Ground state of a quantum graph with three independent loops and ten Dirichlet ends

The wires are AB, AG, AK, BC, CD, DE, EF, FG, FH, HI, HJ, IN, JK, KL, LM, MN, BO, CO, DO, EO, GO, IO, JO, LO, MO, NO of length 1. On each, the Hamiltonian is −d²/dx². At an end marked O, ψ = 0. At the vertices A to N, ψ is continuous and its outgoing slopes add up to zero. Bound the lowest level λ₁.

Bounds are rounded outwards (lower ones down, upper ones up), and the tabulated energies are rounded up. Gaps come from the printed bounds.

The total length is 26, and every point has two routes to O that share no wire, so rearrangement onto an interval gives λ₁ ≥ π²/676 ≥ 0.0146.

The torsion function w solves −w″ = 1. Its vertex values, named after the vertices, obey Σ(own − neighbour's)/ℓ = Σℓ/2, summed over a vertex's wires, of lengths ℓ:

6A − 2B − 2G − 2K = 3
−2A + 6B − 2C = 3
−2B + 6C − 2D = 3
−2C + 6D − 2E = 3
−2D + 6E − 2F = 3
−2E + 6F − 2G − 2H = 3
−2A − 2F + 6G = 3
−2F + 6H − 2I − 2J = 3
−2H + 6I − 2N = 3
−2H + 6J − 2K = 3
−2A − 2J + 6K − 2L = 3
−2K + 6L − 2M = 3
−2L + 6M − 2N = 3
−2I − 2M + 6N = 3

So (A, B, C, D, E, F, G, H, I, J, K, L, M, N) = (87, 60, 51, 51, 60, 87, 72, 87, 60, 72, 87, 60, 51, 51)/28.

wire | ℓ | w, with x from the first end | maximum | ∫w | ∫w²
AB | 1 | 87/28 − 13x/28 − x²/2 | 87/28 at A | 65/24 | 7.414
AG | 1 | 87/28 − x/28 − x²/2 | 87/28 at A | 2.923 | 8.567
AK | 1 | 87/28 + x/2 − x²/2 | 3.2321 at x = 1/2 | 67/21 | 10.181
BC | 1 | 15/7 + 5x/28 − x²/2 | 2.159 at x = 5/28 | 2.065 | 4.276
CD | 1 | 51/28 + x/2 − x²/2 | 1.946 at x = 1/2 | 40/21 | 3.630
DE | 1 | 51/28 + 23x/28 − x²/2 | 2.159 at x = 23/28 | 2.065 | 4.276
EF | 1 | 15/7 + 41x/28 − x²/2 | 87/28 at F | 65/24 | 7.414
FG | 1 | 87/28 − x/28 − x²/2 | 87/28 at F | 2.923 | 8.567
FH | 1 | 87/28 + x/2 − x²/2 | 3.2321 at x = 1/2 | 67/21 | 10.181
HI | 1 | 87/28 − 13x/28 − x²/2 | 87/28 at H | 65/24 | 7.414
HJ | 1 | 87/28 − x/28 − x²/2 | 87/28 at H | 2.923 | 8.567
IN | 1 | 15/7 + 5x/28 − x²/2 | 2.159 at x = 5/28 | 2.065 | 4.276
JK | 1 | 18/7 + 29x/28 − x²/2 | 87/28 at K | 2.923 | 8.567
KL | 1 | 87/28 − 13x/28 − x²/2 | 87/28 at K | 65/24 | 7.414
LM | 1 | 15/7 + 5x/28 − x²/2 | 2.159 at x = 5/28 | 2.065 | 4.276
MN | 1 | 51/28 + x/2 − x²/2 | 1.946 at x = 1/2 | 40/21 | 3.630
BO | 1 | 15/7 − 23x/14 − x²/2 | 15/7 at B | 1.155 | 1.718
CO | 1 | 51/28 − 37x/28 − x²/2 | 51/28 at C | 0.994 | 1.266
DO | 1 | 51/28 − 37x/28 − x²/2 | 51/28 at D | 0.994 | 1.266
EO | 1 | 15/7 − 23x/14 − x²/2 | 15/7 at E | 1.155 | 1.718
GO | 1 | 18/7 − 29x/14 − x²/2 | 18/7 at G | 1.369 | 2.427
IO | 1 | 15/7 − 23x/14 − x²/2 | 15/7 at I | 1.155 | 1.718
JO | 1 | 18/7 − 29x/14 − x²/2 | 18/7 at J | 1.369 | 2.427
LO | 1 | 15/7 − 23x/14 − x²/2 | 15/7 at L | 1.155 | 1.718
MO | 1 | 51/28 − 37x/28 − x²/2 | 51/28 at M | 0.994 | 1.266
NO | 1 | 51/28 − 37x/28 − x²/2 | 51/28 at N | 0.994 | 1.266

For a positive function, the least value of −w″/w is a lower bound (Barta), so λ₁ ≥ 1/max w ≥ 0.3093. As a trial state, w gives λ₁ ≤ ∫w/∫w² ≈ 52.310/125.44, at most 0.4171.

Grounding one more vertex (ψ = 0 there) gives a lowest level of at most λ₂. The new torsion function peaks at 2.626 for A, 2.999 for B, 3.076 for C, 3.076 for D, 2.999 for E, 2.626 for F, 2.484 for G, 2.626 for H, 2.999 for I, 2.484 for J, 2.626 for K, 2.999 for L, 3.076 for M and 3.076 for N. With G grounded it has A = 1131/604, B = 249/151, C = 951/604, D = 951/604, E = 249/151, F = 1131/604, H = 1491/604, I = 285/151, J = 324/151, K = 1491/604, L = 285/151, M = 1023/604, N = 1023/604 and peaks on HJ and on JK, so Barta gives λ₂ ≥ 0.402.

The energy of w is 52.310/125.44 ≈ 0.4170, and its variance is 26/125.44 − 0.4170² ≈ 0.0334. Temple's inequality needs λ₂ above that energy, so 0.402 is of no use with w. Each further step solves −v″ = w and replaces w by v. The table gives its energy and variance, and Temple's bound both with λ₂ ≥ 0.402 and with λ₂ ≥ 0.849, which an exact count of levels proves.

step | upper | variance | lower, with 0.402 | with 0.849 | smaller gap/upper | time so far
1 | 0.4171 | 0.0334 | no bound | 0.3397 | 19% | <1 ms
2 | 0.4053 | 0.0011 | no bound | 0.4028 | 0.62% | 3 ms
3 | 0.40410 | 0.000122 | no bound | 0.40382 | 0.069% | 7 ms
4 | 0.403959 | 1.46×10⁻⁵ | no bound | 0.403926 | 0.0082% | 10 ms